Onsager's bound for 13 ions in a round harmonic trap

13 classical point ions move in three dimensions, each of charge q = 1. A pair at distance r has the energy qq′/r, and the trap gives each particle ρ²/2, where ρ is its distance from the centre. A charge 5 of the same sign is fixed at the centre. Enclose the lowest energy E₀.

Bounds are rounded outwards (lower ones down, upper ones up). Gaps come from the printed bounds.

Onsager's idea is to smear each charge over a ball of radius a. By Newton's theorem that can only lower the repulsions, and it adds the self-energy 3q²/(5a). The result is a charged fluid, whose energy is convex in its density, so it can't lie below the fluid's equilibrium.

The fluid. A layer that encloses the charge y balances at ρ³ = y, and adds (3/2)(y²)^(1/3) per unit charge, whose integral is 0.9(y⁵)^(1/3). Here y runs from 5 to 18, so ρ runs from 1.71 to 2.6207 and the energy is 98.108.

Smearing also raises a particle's trap energy by (3/10)qa². The two costs are least at a³ = q, when the ball has the fluid's density, and then total 0.9q²/a. So a = 1, and with the unrounded a each particle costs 0.9. Subtracting 11.700 gives E₀ ≥ 86.40.

The best of 300 numerical descents gives 86.40 ≤ E₀ ≤ 87.64. Its particles lie at these ρ:
fluid | crystal | 2a | median distance to the nearest particle
1.71–2.62 | 13 at 2.11–2.12 | 2.00 | 1.95

Overlapping balls account for under 0.1% of the gap (uncertified, from unrounded values): 6 pairs within 2.00, the closest at 1.87. The rest is the smeared crystal's energy above the fluid's. Relative to the correlation energy, 10.47, by which the crystal undercuts the 98.108 of the fluid, the gap is 12%. Other shapes, each at its best size, do no better:
smearing | lower bound | gap
hollow spheres | 85.82 | 17%
Gaussian clouds | 86.01 | 16%

By the virial theorem the trap holds a third of E₀, so in any ground state its energy is between 28.80 and 29.22, and the root-mean-square ρ between 2.1049 and 2.1203.